Freezing one spin at a time: a lower bound for a C₁₃H₁₃ anion with one hexagon in the Hubbard model

The neutral parent is C₁₃H₁₃, with the SMILES [CH2]C(=C)C=C(C=C)c1ccccc1. Its 13 carbons, numbered in that order, have one π orbital each, and the 13 bonds are 1–2–3, 4–5–6–7, 8–9–10–11–12–13, 2–4, 5–8 and 8–13. The Hamiltonian is H = −t Σ hᵢⱼ + U Σ nᵢ↑nᵢ↓, where hᵢⱼ = Σσ (c†ᵢσ cⱼσ + h.c.) hops along a bond. Here t = 1 and U = 1, so energies are in units of t.

We bound E₀, the lowest energy of this finite lattice model with 14 π electrons, from below using only 13×13 matrices.

Bounds are rounded outwards (lower ones down, upper ones up), unless marked “about”. Gaps and percentages come from the printed numbers.

The Hückel levels are ±2.258, ±1.858, ±1.499, ±1 (twice), ±0.450 and 0, so 14 free electrons close a shell below a gap of 0.450. Minimizing the one-body part and the interaction separately gives about −15.13. From above, the best determinant found gives −12.266 and a matrix-product state of bond dimension 200 gives E₀ ≤ −12.503, a correlation energy of 0.237.

Every multiplet has a state with seven electrons of each spin. Write H = H↑ + H↓, where H↑ has the up spins' one-body terms and half of the interaction. The down electrons don't move in H↑ (a Falicov–Kimball model), so its minimum is found by freezing them on seven atoms, raising those by 0.5, and filling the lowest seven levels. H↓ has the same minimum. There are 1,716 patterns, in 764 symmetry classes, and all were bounded in interval arithmetic in 0.07 s. These are the lowest eight and the highest two. A bond is cut if just one of its ends holds a frozen electron.

frozen on | equivalent patterns | bonds cut | moving electrons there | energy ≥
{2, 5, 7, 8, 9, 11, 13} | 1 | 10 | 2.91 | −6.4669
{2, 5, 7, 9, 10, 11, 13} | 2 | 11 | 2.92 | −6.4658
{2, 5, 6, 7, 9, 11, 13} | 1 | 11 | 2.92 | −6.4632
{2, 5, 7, 8, 9, 10, 12} | 2 | 10 | 2.96 | −6.4527
{2, 5, 7, 8, 10, 11, 12} | 1 | 10 | 2.97 | −6.4506
{2, 4, 5, 6, 8, 10, 12} | 1 | 9 | 2.98 | −6.4475
{2, 5, 7, 9, 10, 12, 13} | 1 | 11 | 2.98 | −6.4473
{2, 5, 7, 8, 9, 11, 12} | 2 | 10 | 2.99 | −6.4464
{1, 2, 3, 9, 10, 11, 12} | 2 | 3 | 3.82 | −6.1080
{1, 2, 3, 4, 5, 6, 7} | 1 | 1 | 3.95 | −6.0773

With {2, 5, 7, 8, 9, 11, 13} frozen, the filled levels are −1.919, −1.614, −1.254, −0.781, −0.656, −0.243 and 0, and the next is 0.770. Before rounding, the filled levels add up to the table's first energy, so E₀ ≥ 2×(−6.4669) = −12.9338. That closes 84% of the distance from −15.13 to the upper bound and leaves 182% of the correlation energy.

Nothing yet makes the frozen and the moving electrons share one density, as the two spins do at Sᶻ = 0 in any multiplet. Adding Σ wᵢ(nᵢ↑ − nᵢ↓) to H↑ and subtracting it from H↓ leaves H unchanged, and keeps the halves mirror images. A moving electron now pays wᵢ and a frozen one −wᵢ. The table gives mean densities per spin and atom for the pattern above, each rounded on its own, and tuned values of w, with w₁ = 0.

equivalent atoms | frozen | moving | trial state | w
1, 3 | 0 | 0.81 | 0.72 | 0
2 | 1 | 0.42 | 0.54 | −0.12
4 | 0 | 0.66 | 0.49 | −0.12
5 | 1 | 0.40 | 0.51 | −0.11
6 | 0 | 0.61 | 0.50 | −0.11
7 | 1 | 0.34 | 0.51 | −0.1
8 | 1 | 0.51 | 0.50 | −0.11
9, 13 | 1 | 0.42 | 0.50 | −0.11
10, 12 | 0 | 0.60 | 0.50 | −0.11
11 | 1 | 0.41 | 0.50 | −0.11

lowest patterns now | bonds cut | filled levels' sum ≥ | Σw over the pattern | energy ≥
{1, 2, 5, 7, 9, 11, 13} | 12 | −6.9731 | −0.66 | −6.3131
{1, 2, 4, 6, 8, 10, 12} | 11 | −6.9920 | −0.68 | −6.3120
{1, 4, 6, 8, 10, 11, 12} | 10 | −6.9799 | −0.67 | −6.3099
{1, 5, 7, 8, 9, 11, 13} | 8 | −6.9596 | −0.65 | −6.3096
{1, 4, 6, 8, 9, 10, 12} | 10 | −6.9794 | −0.67 | −6.3094
{1, 5, 7, 9, 10, 11, 13} | 9 | −6.9581 | −0.65 | −6.3081

So E₀ ≥ 2×(−6.3131) = −12.6262, and the gap shrinks by 71%, to 52% of the correlation energy. For other U and electron numbers N the same steps give:

U | N | a lowest pattern at w = 0 | bonds cut | E₀ ≥ | with tuned w | E₀ ≤ (determinant)
−4 | 14 | {1, 3, 4, 6, 8, 10, 12} | 13 | −36.613 | −36.407 | −34.034
0.5 | 14 | {2, 5, 7, 8, 9, 11, 13} | 10 | −14.458 | −14.293 | −14.195
2 | 14 | {2, 5, 7, 8, 9, 11, 13} | 10 | −10.261 | −9.797 | −8.633
4 | 14 | {2, 5, 7, 8, 9, 11, 13} | 10 | −5.958 | −5.400 | −2.897
8 | 14 | {2, 5, 7, 8, 9, 11, 13} | 10 | 0.463 | 1.001 | 3.763
16 | 14 | {2, 4, 5, 6, 8, 10, 12} | 9 | 10.268 | 10.671 | 13.001
1 | 12 | {1, 3, 4, 6, 10, 12} | 10 | −13.934 | −13.627 | −13.266
1 | 16 | {2, 6, 8, 9, 10, 11, 12, 13} | 6 | −11.123 | −10.392 | −10.142